Weighted clusters for the spin-1/2 ring-exchange model on a planar tiling (4³; 4⁶), J = (0.6, 1, 0.5), K = 1

Spins 1/2 sit on an infinite planar tiling with the polygons (4³; 4⁶) around its vertices. Its 2D cell has twelve sites (A1 to A3, B, C1 to C6, D1, D2), and B(1,−1) is B shifted by (1,−1) cells. Each cell's 24 bonds form three symmetry classes:
class 1, J₁ = 0.6: A1–B, A1–B(1,−1), A2–B, A2–B(0,−1), A3–B, A3–B(1,0) (making a connected net)
class 2, J₂ = 1: A1–C1, A1–C2, A1–C3, A1–C6, A2–C2, A2–C3(−1,0), A2–C4(−1,0), A2–C5, A3–C1(0,1), A3–C4, A3–C5(0,1), A3–C6 (making a connected net)
class 3, J₃ = 0.5: C1–D1, C2–D1, C3–D2, C4–D2, C5–D1, C6–D2 (making three-arm stars)
H = Σ J Sᵢ·Sⱼ + K Σ R counts each bond once, with K = 1 and ħ = 1. Each cell has a term R on the rings A1–C1–D1–C2, A1–C3–D2–C6, A2–C2–D1–C5, A2–C3(−1,0)–D2(−1,0)–C4(−1,0), A3–C1(0,1)–D1(0,1)–C5(0,1) and A3–C4–D2–C6. It is the cyclic permutation of the four spins plus its inverse. Bound the ground-state energy per site, e.

Bounds are rounded outwards (lower ones down, upper ones up). Unless stated otherwise, gaps and percentages come from the printed numbers.

Let c₁, c₂, c₃ be the means of ⟨S·S⟩ over each class and r that of ⟨R⟩ over the rings. Then e = 0.3 c₁ + c₂ + 0.25 c₃ + 0.5 r. One bond has S·S = −3/4, 1/4 at total spin 0, 1, with levels −0.45, 0.15 in class 1; −0.75, 0.25 in class 2; −0.375, 0.125 in class 3. R lies between −2 and 2. Term by term, e ≥ −(1/2) × 0.45 − 0.75 − (1/2) × 0.375 − (1/2) × 2 = −2.1625.

Any state bounds e from above. These repeat a unit along the given cell vectors, perhaps with commuting or disjoint gates on top, so that interval arithmetic can evaluate them on the infinite lattice.
optimized unit | repeated by | e ≤
twelve unentangled spins | (1,0) (0,1) | −0.3875 + 10⁻⁶
one 14-site and one 10-site cluster | (1,0) (1,−2) | −0.7957
one 14-site and one 10-site cluster joined by four 4-site and one 3-site gate | (1,0) (1,−2) | −0.8520

For Anderson's cluster bound, spread one cell's total couplings, 3.6 for c₁, 12 for c₂, 3 for c₃ and 6 for r, over the matching terms in a cluster, to make an operator W. Averaged over its symmetry copies, ⟨W⟩ = 12e in the ground state, so e ≥ λ/12 for its lowest eigenvalue λ. The weights can be tuned, and other terms added with weights that cancel over equivalent places, since neither changes that average. These are five of 46 clusters tried with tuned weights, each the best trade-off of bound and simplicity in its size range, except V, picked as a weaker contrast:
I, C1 with its three neighbours and three further sites: C1, D1, A1, A3(0,−1), B(1,−1), C2, C5
II, C1 with its three neighbours and five further sites: C1, D1, C2, C5, A2, A1, A3(0,−1), B, B(0,−1)
III, a square with five of its seven neighbours and two further sites: A1, C1, D1, C2, C5, C3, C6, D2, A2, A3(0,−1), B(0,−1)
IV, a square with its seven neighbours and two further sites: A1, C1, D1, C2, C5, C3, C6, D2, A2, A3(0,−1), B(0,−1), B, B(1,−1)
V, A1 with its six neighbours and six further sites: A1, B, B(1,−1), C1, C2, C3, C6, D1, D2, A2, A3, A2(1,0), A3(0,−1)

The table has certified lower bounds on e, with the number of free weights in brackets. The gap is from a row's best bound to the best trial state's energy, relative to 0.9770, that state's depth below the infinite-temperature energy 0.125.
cluster | sites | bonds by class | equal weights | tuned weights | added pair terms | added four-site terms | gap | seconds
I | 7 | 2+4+3 | −1.2137 | −1.1984 (2) | −1.1968 (3) | −1.1037 (9) | 26% | <0.1
II | 9 | 4+6+3 | −1.0961 | −1.0931 (5) | −1.0925 (10) | −1.0907 (93) | 24% | 0.5
III | 11 | 2+8+5 | −1.0814 | −1.0396 (7) | −1.0127 (14) | −1.0028 (73) | 15% | 4
IV | 13 | 6+8+5 | −1.0677 | −0.9941 (9) | −0.9580 (25) | not run | 11% | 3
V | 13 | 6+8+4 | −1.2046 | −1.1162 (2) | −1.0639 (4) | not run | 22% | 0.8
On IV, tuned weights close 34% of the gap from −1.0677 and added pair terms 17%. The 11 sites of III beat the 13 of V by 0.0611.

Number the sites of IV from 1 to 13. Each row's terms share its weight evenly.
for | terms | equal weight | mean in a ground state of that W | tuned weight
c₁ | 1–12, 1–13 | 1.2 | −0.182 | 2.9
c₁ | 9–11, 10–11 | 1.2 | −0.108 | 0.1
c₁ | 9–12, 10–13 | 1.2 | −0.124 | 0.6
c₂ | 1–2, 1–4 | 3 | −0.135 | 5.3
c₂ | 1–6, 1–7 | 3 | −0.191 | 2.9
c₂ | 2–10, 4–9 | 3 | −0.239 | 2.6
c₂ | 5–9, 5–10 | 3 | −0.241 | 1.2
c₃ | 2–3, 3–4 | 1.2 | −0.172 | 2.5
c₃ | 3–5 | 0.6 | −0.075 | 2.1
c₃ | 6–8, 7–8 | 1.2 | −0.303 | −1.6
r | 1–2–3–4 | 1.5 | −1.018 | 2.5
r | 1–6–8–7 | 1.5 | −1.827 | 1.4
r | 9–4–3–5, 10–2–3–5 | 3 | −1.671 | 2.1
Equal weights let r be −1.827 on 1–6–8–7 but −1.018 on the equivalent 1–2–3–4. Tuning gives these two terms the weights 1.4 and 2.5, and both means become −1.454 in a mixture of the tuned W's lowest states. For total Sᶻ = 1/2, 3/2, 5/2, 7/2, 9/2, W's lowest levels are −11.9343, −11.9175, −11.9175, −11.7940, −10.0475, and no other sector goes below the least of them. With these rounded weights, interval Cholesky factorization proves W ≥ −11.9343, so e ≥ −0.9946. The table's −0.9941 comes from a separate certificate, with the weights tuned to seven decimals.

That optimum still tells apart operators that the lattice makes equivalent. Added terms equalize the sets (a), (b) and (c) in turn, each the best of up to four tried, using six of the 16 further free weights.
set | added terms | mean just before its turn | weight
(a) | S·S on 1–5 | −0.043 | 1.67
(a) | S·S on 2–9, 4–10 | −0.217 | −1.67
(b) | S·S on 1–3 | 0.038 | 0.47
(b) | S·S on 1–8 | 0.071 | 1.42
(b) | S·S on 3–9, 3–10 | −0.014 | −1.89
(c) | S·S on 2–11, 4–11 | 0.005 | −0.06
(c) | S·S on 2–12, 4–13 | 0.018 | −0.1
(c) | S·S on 5–12, 5–13 | 0.081 | 0.68
(c) | S·S on 6–12, 7–13 | −0.114 | −0.52
The 13 earlier weights are now 3.25, 0.05, 0.3, 5.99, 4.54, 0.15, 1.32, 2.07, 0.81, 0.12, 2.36, 1.62, 2.02. With this rounding, W ≥ −11.5260, so e ≥ −0.9605, a gain of 0.0341. With unrounded weights, the three steps bring 60%, 23% and 17% of the gain. The table's −0.9580 comes from a separate certificate, with all 25 free weights tuned to seven decimals.

The best lower bound is the table's entry for IV with added pair terms, whose certificate isn't printed. So −0.9580 ≤ e ≤ −0.8520, which is 0.4645 to 0.5705 below the unentangled state's −0.3875.
uncertified mean | optimum of cluster IV | best trial state | difference × coefficient in e
c₁ | −0.1312 | −0.0982 | 0.0099
c₂ | −0.1570 | −0.1476 | 0.0094
c₃ | −0.1911 | −0.2011 | −0.0025
r | −1.4275 | −1.2495 | 0.0890
The last column adds up to 0.1058, which differs from cluster IV's gap of 0.1060 owing to rounding.

Retuning cluster IV, without added terms, at other values of K gives these bounds, beside its uncertified means:
K | e ≥ | c₁ | c₂ | c₃ | r
0.25 | −0.5386 | −0.28 | −0.31 | −0.27 | −0.60
0.5 | −0.6551 | −0.20 | −0.25 | −0.21 | −1.15
0.75 | −0.8173 | −0.17 | −0.20 | −0.20 | −1.37
1.25 | −1.1789 | −0.13 | −0.15 | −0.20 | −1.49
1.5 | −1.3669 | −0.13 | −0.14 | −0.20 | −1.51
2 | −1.7476 | −0.13 | −0.13 | −0.20 | −1.53
Used as a trial state at another K, the original ground state has energy e + (0.5 r)(K − 1), which can't be below that row's bound. Since e ≤ −0.8520, K = 2 gives r ≥ (−1.7476 + 0.8520)/0.5 ≥ −1.792 and K = 0.25 gives r ≤ (−0.5386 + 0.8520)/(−0.375) ≤ −0.835.